An electron in a nanocrystal of cubic symmetry with 14 facets

In nm, the crystal is cut out by x ≤ 5 and x + y + z ≤ 8, with their images under every permutation and sign change of x, y and z. Bound the lowest eigenvalue λ of the continuum −∇² with hard walls, and the confinement energy 38.1λ/m meV for an effective mass of m = 0.067 electron masses.

Bounds are rounded outwards (lower ones down, upper ones up). Gaps, percentages and energies in meV come from the printed bounds.

facet | copies | corners | area | distance from (0, 0, 0) | copies×area/distance
x = 5 | 6 | (5, 0, −3), (5, 3, 0), (5, 0, 3), (5, −3, 0) | 18 | 5 | 108/5
x + y + z = 8 | 8 | (5, 3, 0), (3, 5, 0), (0, 5, 3), (0, 3, 5), (3, 0, 5), (5, 0, 3) | 37√3/2 | 8√3/3 | 111/2

The volume is 180 + 1184/3 = 1724/3, and a ball of that volume has a lower level (Faber–Krahn), so λ ≥ 0.3710. A trial state that is constant on scaled copies of the surface gives λ ≤ π²Σ(area/distance)/(3×volume) ≈ π²×77.100/(3×574.67), at most 0.4414.

The section at height z or −z has the area S = 92 − 8z − 2z² for 0 ≤ z ≤ 3 and 128 − 32z + 2z² for 3 ≤ z ≤ 5. By Faber–Krahn in the plane it costs at least V = (2.4048255…)²π/S, so the lowest level of −f″ + Vf is a lower bound. With each slab's least V, integrate −f″ + Vf = 0.347f downwards from f(5) = 0:

down to z | largest S | V ≥ | −f′/f
4.75 | 21.125 | 0.860 | 4.04
4.5 | 24.50 | 0.741 | 2.07
4.25 | 28.13 | 0.645 | 1.41
4 | 32.00 | 0.567 | 1.09
3.75 | 36.13 | 0.502 | 0.886
3.5 | 40.50 | 0.448 | 0.746
3.25 | 45.13 | 0.402 | 0.640
3 | 50.00 | 0.363 | 0.556
2.75 | 54.88 | 0.331 | 0.484
2.5 | 59.50 | 0.305 | 0.423
2.25 | 63.88 | 0.284 | 0.368
2 | 68.00 | 0.267 | 0.318
1.75 | 71.88 | 0.252 | 0.273
1.5 | 75.50 | 0.240 | 0.230
1.25 | 78.88 | 0.230 | 0.190
1 | 82.00 | 0.221 | 0.151
0.75 | 84.88 | 0.214 | 0.114
0.5 | 87.50 | 0.207 | 0.076
0.25 | 89.88 | 0.202 | 0.039
0 | 92.00 | 0.197 | 0.0016

With no node and f still growing at the middle, λ ≥ 0.347. Among states even under x → −x, y → −y and z → −z, Liu's Crouzeix–Raviart bound (7476 faces) puts the first two levels above 0.368 and 1.07. Given the second, Lehmann–Goerisch turns each Ritz upper bound into a lower one, here with polynomials on 36 tetrahedra:

degree | functions | lower | upper | gap/upper | time
2 | 67 | 0.3837 | 0.3920 | 2.1% | 10 ms
3 | 204 | 0.38655 | 0.38684 | 0.075% | 20 ms
4 | 458 | 0.386651 | 0.386715 | 0.017% | 40 ms
6 | 1461 | 0.3866785 | 0.3866862 | 0.0020% | 0.3 s

With 0.3866785 ≤ λ ≤ 0.3866862, the energy is 219.887 to 219.892 meV, of which Faber–Krahn proves 96% and the slices 90%. The lowest level that is odd under x → −x lies in [0.78756, 0.78781], by the same method, so it is 227.95 to 228.11 meV higher.